Two-electron density-matrix bounds for triplet Ti₂, (8e, 12o)

The bond length is set to 1.94 Å. H is the Coulomb Hamiltonian of 8 electrons in the 12 natural orbitals of a ³Ag CASSCF/def2-SVP solution, with 18 inner orbitals (5 ag, 2 b₂g, 2 b₃g, 5 b₁u, 2 b₂u, 2 b₃u) kept full. This finite model is defined by its integrals in double precision, and its lower bounds say nothing about the continuum.

Orbitals (D2h labels; main atomic weights):
1 (ag): σ; Ti 4s 97%
2 (b₂u), 3 (b₃u): π; Ti 3d 97%
4 (ag): δ; Ti 3d 100%
5 (ag): σ; Ti 3d 96%
6 (b₂g), 7 (b₃g): π*; Ti 3d 96%
8 (b₁u): δ*; Ti 3d 100%
9 (b₁u): σ*; Ti 4s 90%, Ti 3d 9%
10 (b₁u): σ*; Ti 3d 90%, Ti 4s 9%
11 (b₁g): δ; Ti 3d 98%
12 (au): δ*; Ti 3d 100%

The determinant Φ with occupations |222110000000⟩ and unpaired spins up lies at −1696.2752 hartree. E is H's lowest triplet eigenvalue, in millihartree (mEh) from there, and −E will be called the correlation energy. How closely does each positivity condition bound E, and what does it forbid?

Energy bounds are rounded outwards (lower ones down, upper ones up). The gaps and percentages that follow come from the printed numbers, and are rounded down where marked ≥.

⟨H⟩ is linear in the one- and two-electron density matrices (the moments), so its minimum under conditions that every state obeys is a lower bound, here certified in interval arithmetic. The minimizing moments are called the optimum. With annihilators a, occupations n = a†a and their total N, ⟨B†B⟩ ≥ 0 for any linear combination B of monomials aa (D), a†a† (Q) or a†a (G). For aaa (T1) or a†aa (T2), the three-electron terms cancel in ⟨B†B + BB†⟩ ≥ 0. T2′ is ⟨B†B + CC†⟩ ≥ 0, where C is of type a†aa and B adds single annihilators to it. The moments are averaged over the triplet (Ψ's below, too), and obey the sum rules ⟨S²⟩ = 2 and ⟨X(N − 8)⟩ = 0 for X = 1 or a†a. So the 8 electrons form 9 singlet and 19 triplet pairs, and the 16 holes 35 and 85. The 798 distinct moments fill blocks of these sizes.
operators | Ag | B₁g | B₂g | B₃g | Au | B₁u | B₂u | B₃u
D, Q, spin 0 | 18 | 8 | 8 | 8 | 8 | 12 | 8 | 8
D, Q, spin 1 | 6 | 8 | 8 | 8 | 8 | 12 | 8 | 8
G, spin 0 | 24 | 16 | 16 | 16 | 16 | 24 | 16 | 16
G, spin 1 | 24 | 16 | 16 | 16 | 16 | 24 | 16 | 16
T1, spin 1/2 | 79 | 69 | 69 | 69 | 69 | 79 | 69 | 69
T1, spin 3/2 | 23 | 29 | 29 | 29 | 29 | 23 | 29 | 29
T2, spin 1/2 | 240 | 208 | 208 | 208 | 208 | 240 | 208 | 208
T2, spin 3/2 | 102 | 98 | 98 | 98 | 98 | 102 | 98 | 98

H couples Φ by V = 214 mEh to a function with occupations |221011010000⟩ that lies Δ = 512 above it, so those two alone reach about Δ/2 − √(V² + Δ²/4) = −78. Full CI (14,040 ³Ag functions) gives a state Ψ with the leading weights |222110000000⟩ 0.768, |221011010000⟩ 0.022, |212010110000⟩ 0.022, |211111100000⟩ 0.017, |221101000100⟩ 0.014, |212100100100⟩ 0.014 and occupations 1.930, 1.840, 1.840, 0.927, 0.926, 0.130, 0.130, 0.095, 0.072, 0.070, 0.032, 0.009. Another triplet lies only about 7.3 mEh higher, so an optimum may resemble a mixture of states more than Ψ. Ψ proves E ≤ −274.46 and is numerically exact, so a lower bound's gap to that is its own slack. Among cheaper upper bounds, CISD (248 functions) gives −215, CISDT (1,269 functions) gives −218 and CISDTQ (5,093 functions) gives −265.6, with excitations counted by orbital occupations.

In the ladder, Pauli caps each spin orbital at one electron. An eigenvalue is the least value of a condition's mean square over B with coefficients of norm 1, and the last column has those below −10⁻⁵ of the next two conditions, at each optimum.
conditions | E ≥ | gap | gap over −E | seconds | eigenvalues
D | −3256 | 2981.54 | 1086% | 0.1 | Q −2.3, G −8.3
D+Pauli | −3207 | 2932.54 | 1068% | 0.3 | Q −1.0, G −5.6
DQ | −3106 | 2831.54 | 1032% | 0.2 | G −3.0, T1 −0.50
DG | −320.0 | 45.54 | 17% | 0.3 | Q −0.18, T1 −0.19
DQG | −317.1 | 42.64 | 16% | 0.5 | T1 −0.033, T2 −0.064
DQG+T1 | −313.3 | 38.84 | 14% | 1.7 | T2 −0.048, T2′ −0.063
DQG+T2 | −296.0 | 21.54 | 7.8% | 9.0 | T1 −0.012, T2′ −0.015
DQG+T1+T2 | −295.8 | 21.34 | 7.8% | 9.6 | T2′ −0.015
DQG+T1+T2′ | −284.16 | 9.70 | 3.5% | 14 | –

D alone lets orbital 8 [δ*] hold 3.34 electrons, and Pauli closes 1.6% of the D gap.

The D+Pauli optimum violates Q, for example on orbital 4 [δ]. For B = a†₄↑a†₄↓, B†B = (1−n₄↑)(1−n₄↓) = 1 − n₄↑ − n₄↓ + n₄↑n₄↓ has the mean 0.086 in Ψ, but −1.000 in that optimum. In all, Q closes 3.4% of the D+Pauli gap. Imposing this inequality alone gives E ≥ −3199, or 7.9% of the gain from Q.

The DQ optimum violates G, for example on orbitals 4 [δ], 8 [δ*], 11 [δ] and 12 [δ*]. Take B₁ = a†₈↓a₁₂↓ and B₂ = a†₄↑a₁₁↑.
rounded mean of | Ψ | DQ
B₁†B₁ = (1−n₈↓)n₁₂↓ = n₁₂↓ − n₈↓n₁₂↓ | 0.003 | 0.215
B₂†B₂ = (1−n₄↑)n₁₁↑ = n₁₁↑ − n₄↑n₁₁↑ | 0.006 | 0.116
B₁†B₂ = a†₁₂↓a₈↓a†₄↑a₁₁↑ = −a†₄↑a†₁₂↓a₁₁↑a₈↓ | 0.001 | 1.298
In the last column the cross term's size exceeds the Cauchy–Schwarz limit √(0.215×0.116) = 0.158. For B = B₁ − B₂, ⟨B†B⟩ = 0.215 + 0.116 − 2×1.298 = −2.265, against 0.007 in Ψ. In all, G closes 98% of the DQ gap. Imposing this 2×2 block alone gives E ≥ −3101, or 0.2% of the gain from G. All of G on these 4 orbitals gives E ≥ −3097, or 0.3% of that gain.

The DG optimum violates Q, for example on orbitals 2, 3 [π] and 4 [δ]. Take B₁ = a†₄↑a†₄↓, B₂ = a†₃↑a†₃↓ and B₃ = a†₂↑a†₂↓.
rounded mean of | Ψ | DG
B₁†B₁ = (1−n₄↑)(1−n₄↓) = 1 − n₄↑ − n₄↓ + n₄↑n₄↓ | 0.086 | 0.321
B₂†B₂ = (1−n₃↑)(1−n₃↓) = 1 − n₃↑ − n₃↓ + n₃↑n₃↓ | 0.033 | 0.031
B₃†B₃ = (1−n₂↑)(1−n₂↓) = 1 − n₂↑ − n₂↓ + n₂↑n₂↓ | 0.033 | 0.031
B₁†B₂ = a₄↓a₄↑a†₃↑a†₃↓ = a†₃↑a†₃↓a₄↓a₄↑ | 0.002 | −0.110
B₁†B₃ = a₄↓a₄↑a†₂↑a†₂↓ = a†₂↑a†₂↓a₄↓a₄↑ | 0.002 | −0.110
B₂†B₃ = a₃↓a₃↑a†₂↑a†₂↓ = a†₂↑a†₂↓a₃↓a₃↑ | 0.009 | −0.015
For B = B₁ + 2B₂ + 2B₃, the last column gives ⟨B†B⟩ = 0.321 + 4×0.031 + 4×0.031 − 4×0.110 − 4×0.110 − 8×0.015 = −0.431, against 0.438 in Ψ. In all, Q closes 6.4% of the DG gap. Imposing this 3×3 block alone gains next to nothing. All of Q on these 3 orbitals gains next to nothing.

The DQG optimum violates T1, for example on orbitals 5 [σ] and 10 [σ*]. For B = a₁₀↑a₅↓a₅↑ (braces are anticommutators), {B†, B} = n₅↑n₅↓n₁₀↑ + (1−n₅↑)(1−n₅↓)(1−n₁₀↑) = 1 − n₅↑ − n₅↓ − n₁₀↑ + n₅↑n₅↓ + n₅↑n₁₀↑ + n₅↓n₁₀↑ has the mean 0.048 in Ψ, but −0.012 in that optimum. In all, T1 closes 8.9% of the DQG gap. Imposing this inequality alone gains next to nothing. All of T1 on these 2 orbitals gains next to nothing.

The DQG optimum violates T2, for example on orbitals 1, 5 [σ]. For B = a†₁↓a₅↑a₁↑, {B†, B} = n₁↑(1−n₁↓)n₅↑ + (1−n₁↑)n₁↓(1−n₅↑) = n₁↓ − n₁↑n₁↓ + n₁↑n₅↑ − n₁↓n₅↑ has the mean 0.012 in Ψ, but −0.020 in that optimum. In all, T2 closes 49% of the DQG gap. Imposing this inequality alone gives E ≥ −316.9, or 0.9% of the gain from T2. All of T2 on these 2 orbitals gives E ≥ −316.9, or 0.9% of that gain.

The DQG+T1 optimum violates T2, for example on orbitals 4 [δ] and 8, 12 [δ*]. For B = a†₁₂↓a₈↓a₄↑, {B†, B} = n₄↑n₈↓(1−n₁₂↓) + (1−n₄↑)(1−n₈↓)n₁₂↓ = n₁₂↓ + n₄↑n₈↓ − n₄↑n₁₂↓ − n₈↓n₁₂↓ has the mean 0.0037 in Ψ, but −0.0017 in that optimum. In all, T2 closes 45% of the DQG+T1 gap. Imposing this inequality alone gains next to nothing. All of T2 on these 3 orbitals gains next to nothing.

T2′ closes 55% of the DQG+T1+T2 gap. Its eigenvalue −0.015 at that optimum belongs to B = 0.67 a₁₀↑ − 0.46 a₉↑ + 0.17 a†₁₀↓a₅↓a₅↑ − 0.16 a†₆↓a₅↑a₃↓ − 0.16 a†₇↓a₅↑a₂↓ + …

The optima's moments, here and above, are uncertified. In this selection, n with no arrow counts both spins, and S is an orbital's spin.
rounded mean of | Ψ | DQG+T1+T2′ | DQG+T1 | DQG | DQ
n₁ | 1.930 | 1.913 | 1.881 | 1.888 | 0.013
n₂, n₃ | 1.840 | 1.784 | 1.701 | 1.680 | 0.595
n₄ | 0.927 | 0.798 | 0.855 | 0.804 | 1.000
n₅ | 0.926 | 1.028 | 0.987 | 1.058 | 1.017
n₆, n₇ | 0.130 | 0.143 | 0.159 | 0.155 | 0.429
n₈ | 0.095 | 0.102 | 0.123 | 0.122 | 1.000
n₉ | 0.072 | 0.093 | 0.122 | 0.130 | 0.182
n₁₀ | 0.070 | 0.091 | 0.103 | 0.113 | 0.746
n₁₁ | 0.032 | 0.099 | 0.169 | 0.168 | 1.000
n₁₂ | 0.009 | 0.022 | 0.042 | 0.045 | 0.995
a†₇↑a†₇↓a₂↓a₂↑ | −0.133 | −0.137 | −0.159 | −0.157 | −0.001
a†₉↑a†₉↓a₁↓a₁↑ | −0.117 | −0.119 | −0.140 | −0.148 | 0.000
a†₁₁↑a†₁₁↓a₂↓a₂↑ | −0.054 | −0.066 | −0.084 | −0.115 | 0.000
S₄·S₅ | 0.212 | 0.153 | 0.183 | 0.144 | 0.001
S₂·S₇ | −0.049 | −0.042 | −0.046 | −0.047 | 0.012

So −284.16 ≤ E ≤ −274.46. CISD provably holds at least 215/317.1 ≥ 67.8% of the correlation energy by DQG, and 215/284.16 ≥ 75.6% by DQG+T1+T2′.